Exactly solvable pieces for the mixed-spin (1/2, 1) Heisenberg model on a modulated face-centred cubic lattice, J = (1, 1, 2/3, −1)

Spins 1/2 (A sites) and 1 (B sites) sit on an infinite face-centred cubic lattice with a periodic pattern of couplings. Its 3D cell has four sites (A1, A2, B1, B2), and A2(1,0,0) is A2 shifted by (1,0,0) cells. Each cell's 24 bonds form four symmetry classes:
class 1, J₁ = 1: A1–A2, A1–A2(1,0,0), A1–A2(1,0,1), A1–A2(1,−1,1) (making a connected net)
class 2, J₂ = 1: A1–B2, A1–B2(0,−1,0), A1–B2(0,−1,1), A1–B2(1,−1,1), A2–B1, A2–B1(0,−1,0), A2–B1(0,0,−1), A2–B1(−1,0,−1) (making separate nets)
class 3, J₃ = 2/3: B1–B2, B1–B2(−1,0,0), B1–B2(0,0,1), B1–B2(0,−1,1) (making a connected net)
class 4, J₄ = −1: A1–B1, A1–B1(1,0,0), A1–B1(0,−1,0), A1–B1(1,−1,0), A2–B2, A2–B2(−1,0,0), A2–B2(0,−1,0), A2–B2(−1,−1,0) (making sheets)
H = Σ J Sᵢ·Sⱼ counts each bond once, with ħ = 1. Bound the ground-state energy per site, e.

Decimal bounds are rounded outwards (lower ones down, upper ones up). Gaps and percentages come from the printed numbers.

Let cₖ be the mean of ⟨S·S⟩ over class k. The classes have 1, 2, 1 and 2 bonds per site, so e = c₁ + 2c₂ + (2/3)c₃ − 2c₄. An operator inequality on a small piece, averaged over its symmetry copies, constrains c₁, c₂, c₃ and c₄ in any state. Minimizing e under such constraints gives a lower bound. A piece's sites are numbered as listed, and a sum of spins shares its letter with its quantum number.

Single bonds allow −3/4 ≤ c₁ ≤ 1/4 for spins 1/2 and 1/2, −1 ≤ c₂, c₄ ≤ 1/2 for spins 1/2 and 1 and −2 ≤ c₃ ≤ 1 for spins 1 and 1, so e ≥ −61/12, with the optimum c = (−3/4, −1, −2, 1/2).

Stars.
(a) On the four-arm star {A1, B2, B2(0,−1,0), B2(0,−1,1), B2(1,−1,1)}, K = S₂+S₃+S₄+S₅ and T = S₁+K give S₁·K = (1/2)T(T+1) − (1/2)K(K+1) − 3/8, with minimum −5/2 at (K, T) = (4, 7/2) (next −2 at (3, 5/2), then −3/2 at (2, 3/2)). Its four bonds of class 2 give 4c₂ ≥ −5/2, which the last optimum's −4 violates.
(b) On the eight-arm star {A1, A2, A2(1,0,0), A2(1,0,1), A2(1,−1,1), B2, B2(0,−1,0), B2(0,−1,1), B2(1,−1,1)}, K = S₂+…+S₉ and T = S₁+K give S₁·K = (1/2)T(T+1) − (1/2)K(K+1) − 3/8, with minimum −7/2 at (K, T) = (6, 11/2) (next −3 at (5, 9/2), then −5/2 at (4, 7/2)). Its bonds 1–2, 1–3, 1–4, 1–5 (class 1) and 1–6, 1–7, 1–8, 1–9 (class 2) give 4c₁ + 4c₂ ≥ −7/2, which the last optimum's −7 violates.
(c) On the eight-arm star {B1, A2, A2(0,1,0), A2(0,0,1), A2(1,0,1), B2, B2(−1,0,0), B2(0,0,1), B2(0,−1,1)}, K = S₂+…+S₉ and T = S₁+K give S₁·K = (1/2)T(T+1) − (1/2)K(K+1) − 1, with minimum −7 at (K, T) = (6, 5) (next −6 at (5, 4), then −5 at (4, 3)). Its bonds 1–2, 1–3, 1–4, 1–5 (class 2) and 1–6, 1–7, 1–8, 1–9 (class 3) give 4c₂ + 4c₃ ≥ −7, which the last optimum's −12 violates.
By c₄ ≤ 1/2, (a), (b) and (c), e = 2(−c₄) + (1/12)(4c₂) + (1/4)(4c₁ + 4c₂) + (1/6)(4c₂ + 4c₃) ≥ −1 − 5/24 − 7/8 − 7/6 = −13/4, now at c = (−1/4, −5/8, −9/8, 1/2).

Simplices.
(d) On the tetrahedron {A1, A2, B1, B2}, T = S₁+S₂+S₃+S₄ gives S₁·S₂ + S₁·S₃ + S₁·S₄ + S₂·S₃ + S₂·S₄ + S₃·S₄ = (1/2)T(T+1) − 11/4, with minimum −11/4 at T = 0 (next −7/4 at 1, then 1/4 at 2). Its bonds 1–2 (class 1), 1–4, 2–3 (class 2), 3–4 (class 3) and 1–3, 2–4 (class 4) give c₁ + 2c₂ + c₃ + 2c₄ ≥ −11/4, which the last optimum's −13/8 satisfies.
They gain nothing, as c = (−1/4, −5/8, −9/8, 1/2) still satisfies all 3 inequalities kept for these pieces. The others are c₁ + c₂ + c₄ ≥ −7/4, from equal weights on the triangle {A1, A2, B1}; and c₂ + c₃ + c₄ ≥ −2, from equal weights on the triangle {A1, B1, B2}.

Complete multipartite pieces.
(e) On the square {A2, A2(1,0,1), A1, B1} (opposite corners first), K = S₁+S₂, L = S₃+S₄ and T = K+L give K·L = (1/2)T(T+1) − (1/2)L(L+1) − (1/2)K(K+1), with minimum −5/2 at (K, L, T) = (1, 3/2, 1/2) (next −1 at (1, 1/2, 1/2) and (1, 3/2, 3/2)). Its bonds 1–3, 2–3 (class 1) and 1–4, 2–4 (class 2) give 2c₁ + 2c₂ ≥ −5/2, which the last optimum's −7/4 satisfies.
They gain nothing, as c = (−1/4, −5/8, −9/8, 1/2) still satisfies all 24 inequalities kept for these pieces. The others aren't listed here.

Pieces with weighted inner bonds gain nothing, as c = (−1/4, −5/8, −9/8, 1/2) still satisfies all 475 inequalities kept for these pieces, which aren't listed here.

Trial states give upper bounds.
Put A2 and B2 down and A1 and B1 up in every cell. Then 4 of 4, 8 of 8, 4 of 4 and 0 of 8 bonds are antiparallel, so c = (−1/4, −1/2, −1, 1/2) and e ≤ −35/12 < −2.9166.
On each antiparallel bond, with i up and j down, now apply exp(−2iθ SˣᵢSʸⱼ), and write s = sin θ, u = cos θ. These gates commute, and a partner of spin S shortens a site's mean spin by u^(2S). Summing 2S over a site's partners gives m = 12. With g = uᵐ⁻¹, a gated bond's ⟨S·S⟩ is multiplied by gᵢgⱼ + s(gᵢ + gⱼ), and any other's by u^(2S) for each partner that its ends don't share:
  c₁ = −(1/4)u²² − (1/2)su¹¹
  c₂ = −(1/2)u²² − su¹¹
  c₃ = −u²² − 2su¹¹
  c₄ = (1/2)u¹²
At s = 0.07, c ≈ (−0.2709, −0.5418, −1.0837, 0.4855) and e ≤ −3.0479.

Each row keeps the pieces above it, except in the last column. Gaps run from the exact fractions above to the −3.0479 of the gated state, relative to its magnitude.
pieces added | inequalities kept for these pieces (the strongest for each left side) | e ≥ | gap | e ≥ from these and single bonds
single bonds | 8 | −5.0834 | 67% | −5.0834
stars | 37 | −3.2500 | 6.6% | −3.2500
simplices | 3 | −3.2500 | 6.6% | −4.4167
complete multipartite pieces | 24 | −3.2500 | 6.6% | −3.7500
pieces with weighted inner bonds | 475 | −3.2500 | 6.6% | −3.2620
The last column also rests on:
  2c₁ + 4c₂ + 2c₃ ≥ −6, from equal weights on the complete bipartite graph of 2 + 4 sites {A1, B1, A2, A2(1,0,1), B2, B2(0,−1,1)}
  −5c₁ + 2c₂ − 10c₄ ≥ −21/4, from weights 1 (2–3, 2–4) and −5 (1–2, 1–3, 1–4) on the braced square {A1, A2, B1, B1(0,−1,0)}
  12c₁ + 12c₂ + 4c₄ ≥ −17/2, from weights 3 (1–2, 1–3, 1–4, 1–5, 1–6, 1–7, 1–8, 1–9) and 1 (2–3, 4–5, 6–7, 8–9) on the four-triangle windmill {A1, A2, B2(0,−1,0), A2(1,0,0), B2, A2(1,0,1), B2(1,−1,1), A2(1,−1,1), B2(0,−1,1)}
  12c₂ + 12c₃ + 8c₄ ≥ −17, from weights 3 (1–2, 1–3, 1–4, 1–5, 1–6, 1–7, 1–8, 1–9) and 1 (2–4, 2–5, 3–4, 3–5, 6–8, 6–9, 7–8, 7–9) on the 9-site piece {B1, A2, A2(0,1,0), B2, B2(−1,0,0), A2(0,0,1), A2(1,0,1), B2(0,0,1), B2(0,−1,1)}
  for simplices, e = (1/3)c₁ + (2/3)c₂ + (10/3)(−c₄) + (2/3)(c₁ + 2c₂ + c₃ + 2c₄) ≥ −1/4 − 2/3 − 5/3 − 11/6 = −53/12
  for complete multipartite pieces, e = (1/3)c₂ + 2(−c₄) + (1/6)(2c₁ + 2c₂) + (1/3)(2c₁ + 4c₂ + 2c₃) ≥ −1/3 − 1 − 5/12 − 2 = −15/4
  for pieces with weighted inner bonds, e = (50/21)(−c₄) + (1/21)(−5c₁ + 2c₂ − 10c₄) + (13/126)(12c₁ + 12c₂ + 4c₄) + (1/18)(12c₂ + 12c₃ + 8c₄) ≥ −25/21 − 1/4 − 221/252 − 17/18 = −137/42
Of the inequalities kept in all rows together, 528 aren't printed above, as no bound in the table needs them.

So −3.2500 ≤ e ≤ −3.0479. The gated state leaves slack 0.0145 in c₄ ≤ 1/2, 0.3328 in (a), 0.2492 in (b) and 0.4980 in (c). Multiplied by 2, 1/12, 1/4 and 1/6, that is 14%, 14%, 31% and 41% of the gap of 0.2021. With e ≤ −3.0479, single bonds and the lettered inequalities force c₁ ≤ −0.047; −0.625 ≤ c₂ ≤ −0.098; −1.652 ≤ c₃ ≤ −0.821; c₄ ≥ 0.398.

Varying J₃ alone also uses:
  4c₃ ≥ −5, from equal weights on the four-arm star {B1, B2, B2(−1,0,0), B2(0,0,1), B2(0,−1,1)}
The bound is then a broken line:
J₃ | optimal c | e ≥
0 to 1 | (−1/4, −5/8, −9/8, 1/2) | −5/2 − (9/8)J₃
1 to 2 | (−3/8, −1/2, −5/4, 1/2) | −19/8 − (5/4)J₃